Four protons in the 0h11/2 shell with a quadrupole force: bounds on the ground state

Four protons occupy one j = 11/2 orbit, a finite basis of 12 states. In MeV,
H = −n₀ − 0.76 n₂ − 0.27 n₄ + 0.26 n₆ + 0.51 n₈ + 0.05 n₁₀,
where n_J counts the pairs of angular momentum J = 0, 2, …, 10. The pair energies are those of a pure quadrupole–quadrupole attraction, rounded. Bound E, the lowest of the 33 levels with any total spin I.

Bounds are rounded outwards (lower ones down, upper ones up), and the certificate's collected terms down. Gaps and percentages come from the printed numbers.

⟨H⟩ depends only on the mean n_J ≥ 0, so minimizing it under any conditions that every state obeys bounds E from below. There are 4·3/2 = 6 pairs, so E ≥ 6·(−1) = −6. That minimum has n₀ = 6.

The square of the rank-k multipole operator (k = 1, …, 11) can't be negative. Recoupled into pairs, it is G_k = 4 + 2 Σ R_k(J) n_J ≥ 0, with R_k(J) = −12{11/2 11/2 J; 11/2 11/2 k} (a 6j symbol). With v particles unpaired (the seniority), the quasi-spin Casimir gives n₀ = (4 − v)(10 − v)/24. The levels divide into 1 with v = 0, 5 with v = 2 and 27 with v = 4, so n₀ ≤ 5/3.

Of these 12 inequalities the minimum violates seven. Each step imposes the violated one that raises the bound most. Only the closest runners-up are named, and bounds come from the unrounded minima.
1. G₁₁ = 4 − (58786 n₀ + 35530 n₂ + 10659 n₄ + 1463 n₆ + 77 n₈ + n₁₀)/29393 is −8 there. Imposing G₁₁ ≥ 0 gives E ≥ −2.68, at n₂ = 166/77 and n₄ = 296/77. In its place, G₁ (which was −8.0) would give −3.27, G₃ (which was −8.0) would give −3.74 and n₀ ≤ 5/3 would give −4.96.
2. G₁ = 4 − (286 n₀ + 262 n₂ + 206 n₄ + 118 n₆ − 2 n₈ − 154 n₁₀)/143 is −5.49 there. Imposing G₁ ≥ 0 gives E ≥ −2.42, at n₂ ≈ 3.16, n₄ ≈ 0.508 and n₁₀ ≈ 2.34.
3. G₃ = 4 − (6006 n₀ + 3198 n₂ − 1058 n₄ − 2730 n₆ + 294 n₈ + 2574 n₁₀)/3003 is −1.2 there. Imposing G₃ ≥ 0 gives E ≥ −2.10, at n₂ ≈ 2.42, n₄ ≈ 1.36 and n₁₀ ≈ 2.22.
Now all 12 hold, and G₁₁ is no longer tight. For a certificate, subtract the conditions with rounded multipliers, collect terms, and give all 6 pairs the lowest coefficient:
H ≥ H − 0.259 G₁ − 0.274 G₃
≥ −2.132 + 0.066 n₀ + 0.006 n₂ + 0.006 n₄ + 0.224 n₆ + 0.533 n₈ + 0.005 n₁₀
≥ −2.132 + 6·0.005 ≥ −2.11. The unrounded certificate, which isn't printed, proves the stronger −2.10.
Leaving out one group at a time, the linear program falls to −4.96 without the odd-rank G_k, and can spare seniority or the even-rank G_k.

Trial states in this sector bound E from above. The one of seniority 0, with n_J ≈ 1.67, 0.33, 0.60, 0.87, 1.13, 1.40, gives E ≤ −1.20. The best vector in 33 determinants (7 ms), with n_J ≈ 1.34, 0.05, 2.02, 0.53, 0.08, 1.97, gives E ≤ −1.648. The best vector's excess of 0.462 MeV over −2.11 comes from the certificate's terms (multiplier times value in the unrounded state), led by 0.274·0.754 for G₃ (45%), 0.219·0.525 for n₆ (25%), 0.061·1.34 for n₀ (18%) and 0.528·0.0849 for n₈ (10%). The other 2% is rounding and smaller terms.

For O of the form a†a†a† (T1) or a†a†a (T2), the three-body terms of O†O + OO† ≥ 0 cancel, which leaves 28 matrix conditions on the n_J, of size ≤ 6. Step 3 violates nine, above all T2 at rank 17/2. That one implies −71 n₀ − 47 n₂ + 32 n₄ + 121 n₆ + 83 n₈ − 13 n₁₀ ≥ 0, where step 3 has −99, and this cut alone gives −1.77. With all 28, a minimum (uncertified) has n_J ≈ 1.26, 0.19, 2.01, 0.50, 0.03, 2.01.
conditions | E ≥ | gap | time
sum rules | −6.00 | 199% | <1 ms
linear program | −2.10 | 21% | <1 ms
+ T1 | −2.10 | 21% | 10 ms
+ T2 | −1.700 | 2.4% | 40 ms
Gaps to the upper bound are shares of the 2.182 MeV of binding below 0.534, the mean energy of all states. So −1.700 ≤ E ≤ −1.648 MeV, with the lower bound from the T2 row, whose own certificate isn't printed.

Adding ⟨H⟩ ≤ −1.64 and extremizing each n_J encloses its mean in the true lowest state.
J | linear program | + T1, T2
0 | 0.00 to 1.67 | 0.53 to 1.51
2 | 0.00 to 2.95 | 0.01 to 1.28
4 | 0.00 to 3.03 | 1.29 to 2.44
6 | 0.00 to 1.54 | 0.34 to 0.84
8 | 0.00 to 0.87 | 0.00 to 0.27
10 | 1.74 to 2.84 | 1.89 to 2.09
An average state has n₀ = 1/11, so the lowest one has at least 5.8 times as many J = 0 pairs.